Young-diagram inequalities for the SU(4) J₁–J₃ chain

For each n ∈ ℤ, the site aₙ has four states (colours), P swaps two sites, and

H = Σₙ [P(aₙ, aₙ₊₁) + P(aₙ, aₙ₊₃)].

Bound the ground-state energy per site, e, in exact rationals.

Bounds are rounded outwards (lower ones down, upper ones up). The gap and percentages come from the printed bounds.

Averaged over n, let x = ⟨P(aₙ, aₙ₊₁)⟩ and y = ⟨P(aₙ, aₙ₊₃)⟩, so that e = x + y. A block here is two groups of sites, with one coupling inside each and one between them. The sum P(A) of all swaps in a group equals Σ(column − row) over the boxes of its Young diagram, which has at most four rows and is written by row lengths. The swaps across are P(A; B) = P(A ∪ B) − P(A) − P(B), and α⊗β → γ gives the diagrams of A, B and A ∪ B. A block's lowest level is a linear inequality on the means, and a linear program combines these.

Single bonds give x ≥ −1 and y ≥ −1, so e ≥ −1 − 1 = −2. Such blocks of three or four gain nothing in x and y alone.

Blocks of five sites:
- P(a₁, a₃, a₅; a₂, a₄) is least for [21]⊗[11] → [2111], at −5 − 0 + 1 = −4, so 2x + y ≥ −2 (the last optimum had −3).
Then e = (1/2)(2x + y) + (1/2)y ≥ −1 − 1/2 = −3/2 = −1.5. An optimal point is x = −1/2, y = −1. Such blocks of six gain nothing in x and y alone.

Bring in the uncoupled p = ⟨P(aₙ, aₙ₊₂)⟩, which must cancel in the end:
- 2P(a₁, a₃, a₅; a₂, a₄) − P(a₂, a₄) is least for [111]⊗[2] → [2111], at 2(−5 + 3 − 1) − 1 = −7, tied with [21]⊗[11] → [2111] and [21]⊗[2] → [221], so 8x + 4y − p ≥ −7.
- P(a₁, a₂, a₃, a₅, a₇; a₄) is least for [221]⊗[1] → [2211], at −5 + 2 = −3, tied with [311]⊗[1] → [3111], so 2x + 2y + p ≥ −3.
Then e = (1/10)(8x + 4y − p) + (1/10)(2x + 2y + p) + (2/5)y ≥ −7/10 − 3/10 − 2/5 = −7/5 = −1.4. An optimal point is x = −2/5, y = −1, p = −1/5.

Bring in the uncoupled q = ⟨P(aₙ, aₙ₊₅)⟩ and r = ⟨P(aₙ, aₙ₊₆)⟩, which must cancel in the end:
- 3P(a₂, a₄, a₇; a₁) − P(a₂, a₄, a₇) is least for [111]⊗[1] → [1111], at 3(−6 + 3) − (−3) = −6, tied with [21]⊗[1] → [211] and [3]⊗[1] → [31], so 3x + 2y − p − q + 3r ≥ −6.
- 2P(a₁, a₄, a₅; a₂, a₇) − P(a₂, a₇) is least for [111]⊗[2] → [2111], at 2(−5 + 3 − 1) − 1 = −7, tied with [21]⊗[11] → [2111] and [21]⊗[2] → [221], so 2x + 4y + 4p − q + 2r ≥ −7.
- P(a₁, a₃, a₅, a₇; a₂, a₄) is least for [211]⊗[2] → [2211], at −5 + 2 − 1 = −4, tied with [22]⊗[11] → [2211], [22]⊗[2] → [222] and [31]⊗[11] → [3111], so 4x + 3y + q ≥ −4.
- 2P(a₁, a₇; a₄) − P(a₁, a₇) is least for [11]⊗[1] → [111], at 2(−3 + 1) − (−1) = −3, tied with [2]⊗[1] → [21], so 4y − r ≥ −3.
Then e = (7/75)(8x + 4y − p) + (1/75)(3x + 2y − p − q + 3r) + (2/75)(2x + 4y + 4p − q + 2r) + (1/25)(4x + 3y + q) + (7/75)(4y − r) ≥ −49/75 − 2/25 − 14/75 − 4/25 − 7/25 = −34/25 = −1.36. An optimal point is x = −71/175, y = −167/175, p = −11/175, q = 17/35, r = −143/175.

All two-group blocks of up to six among seven consecutive sites, with 6 unknowns, give e ≥ −1.3520 from 6 inequalities, a separate certificate that is not printed. The uncoupled p, q and r were picked with hindsight, by trying subsets of the means in this program's certificate.

From above, take products of antisymmetrized blocks. A swap is −1 inside one, and between blocks its mean is the chance of equal colours. Periods of 1, 2, 3 and 4 sites were searched.
- Single sites, repeated every two sites: give colour 1 to a₁ and colour 2 to a₂. Then x = 0 and y = 0, so e ≤ 0.
- Pairs, repeated every four sites: antisymmetrize a₁a₂ in colours {1, 2} and a₃a₄ in colours {3, 4}. Then x = (−2×1 + 2×0)/4 = −1/2 and y = (2×0 + 2×1/2)/4 = 1/4, so e ≤ −1/4 = −0.25.
- Up to four sites, repeated every four sites: antisymmetrize a₁a₂a₃a₄ in a singlet. Then x = (−3×1 + 1/4)/4 = −11/16 and y = (−1 + 3×1/4)/4 = −1/16, so e ≤ −3/4 = −0.75.

Numerically, weighted clusters of 8 sites certify e ≥ −1.199 (2 s), and a matrix-product state of bond dimension 32 certifies e ≤ −0.905 (5 s). The gap between the rational bounds −1.3520 (from all two-group blocks) and −3/4 is 0.602, about 43% of the best upper bound's depth below the infinite-temperature energy of 0.5.

The matrix-product state has x = −0.609, y = −0.296, p = −0.115, q = 0.220 and r = 0.276 (uncertified).

With coupling J on the y bonds, e = x + Jy. Leaving out the uncoupled pairs, the inequalities above give:

J | optimal x, y | e ≥
0 to 1/2 | −1, 0 | −1
1/2 to 4 | −1/2, −1 | −1/2 − J